Barta's bound for the XXZ model on a 14-site fragment of the square lattice

For 14 spins 1/2, H = Σ (SᵢˣSⱼˣ + SᵢʸSⱼʸ + 0.5 SᵢᶻSⱼᶻ) over 16 bonds: 1–2, 1–4, 2–5, 3–4, 3–7, 4–5, 5–6, 6–8, 7–9, 8–12, 9–10, 10–11, 10–13, 11–12, 11–14, 13–14. Bound the lowest energy E with total Sᶻ = 0, and the step from E to the lowest energy with Sᶻ = 1.

Bounds are rounded outwards (lower ones down, upper ones up) unless marked “about”, and the stars' minima are rounded down. Errors and the step's range come from the printed bounds.

Rotating the sublattice {1,3,5,8,9,11,13} by π about z (Marshall) makes every exchange element −1/2, so E ≥ min Hψ/ψ for any ψ > 0 on the 3432 configurations with 7 spins down. If a counts antiparallel bonds, ψ = 1 has Hψ/ψ = 2 − 0.75a. As a is at most 16 and averages 16×2×7×7/(14×13) = 112/13, −10 ≤ E ≤ −4.461.

Take ψ = tᵃ with t = 1.28. Exchanging an antiparallel bond's spins adds −½t^(the change in a) to the diagonal energy. The worst configuration at each a:
a | configurations | down spins of the worst | Hψ/ψ
16 | 2 | {1,3,5,8,9,11,13} | −2 − ½(6t⁻² + 8t⁻³ + 2t⁻⁴) ≥ −6.111
14 | 28 | {2,3,5,8,9,11,13} | −1.5 − ½(t² + 1 + 2t⁻¹ + 5t⁻² + 4t⁻³ + t⁻⁴) ≥ −6.267
13 | 48 | {1,3,5,8,9,10,11} | −1.25 − ½(t³ + t + 1 + t⁻¹ + 4t⁻² + 4t⁻³ + t⁻⁴) ≥ −6.190
12 | 170 | {1,4,6,7,10,12,13} | −1 − ½(2t² + 2 + 4t⁻¹ + 4t⁻²) ≥ −6.422
11 | 296 | {2,3,5,8,9,10,11} | −0.75 − ½(t³ + t² + t + 2 + 3t⁻¹ + 3t⁻²) ≥ −6.346
10 | 532 | {2,3,5,8,9,10,13} | −0.5 − ½(t⁴ + 2t² + 3 + 2t⁻¹ + 2t⁻²) ≥ −6.373
9 | 720 | {1,4,5,8,9,10,13} | −0.25 − ½(t⁴ + t³ + 2t² + 2 + 2t⁻¹ + t⁻²) ≥ −6.366
8 | 678 | {1,4,6,8,9,10,13} | −½(t⁴ + 4t² + 2t + 1) ≥ −6.399
7 | 504 | {2,5,6,7,9,10,11} | 0.25 − ½(t⁴ + t³ + 3t² + 2t) ≥ −5.879
6 | 280 | {2,5,6,7,9,10,13} | 0.5 − ½(2t⁴ + 4t²) ≥ −5.462
5 | 112 | {1,3,4,7,8,9,12} | 0.75 − ½(t⁴ + 2t³ + 2t²) ≥ −4.328
4 | 54 | {1,3,4,7,9,10,13} | 1 − ½(2t⁴ + 2t²) ≥ −3.323
2 | 8 | {1…5,7,9} | 1.5 − ½(2t³) ≥ −0.598
So E ≥ −6.422. Raising t worsens the row a = 8, and lowering it a = 12. Numerically, those values of a hold 3.5% and 19% of the true state's weight.

For comparison, a star of d bonds with Sᶻ = m has its lowest level at −Δ/4 − ½√((d+1)²/4 + (Δ² − 1)m²) if |m| ≤ (d − 1)/2, where Δ = 0.5 is the zz coupling. Its polarized states, at Δd/4, lie higher. H is the sum of the stars of 2 and 3 bonds around {1,3,5,8,9,11,13}, with the minima −0.125 − ½√(1.5² − 0.75×0.5²) and −0.125 − 4/4, so E ≥ −5×0.844 − 2×1.125 = −6.47.

The eigenvector certifies −5.78042 ≤ E ≤ −5.78041. Barta's and Rayleigh's bounds, each optimized, with parameters counted after symmetry and errors relative to that upper end:
  tᵃ (1 parameter): −6.421 (11%) and −5.514 (4.6%)
  a factor per bond (5 parameters): −6.263 (8.3%) and −5.570 (3.6%)
  + pairs at distance 2 (10 parameters, 0.1 s): −6.140 (6.2%) and −5.722 (1.0%)
  + all pairs (24 parameters, 0.2 s): −5.903 (2.1%) and −5.7755 (0.085%)
Rayleigh's best t is about 1.408, and at its unrounded value Barta's bound is about −7.9.

With 6 spins down, such functions give [−5.736, −5.565]. So by them alone the step lies between −5.736 + 5.7755 = 0.0395 and −5.565 + 5.903 = 0.338. That sector's eigenvector certifies [−5.57967, −5.57966], and the two eigenvectors narrow the difference to [0.20074, 0.20076].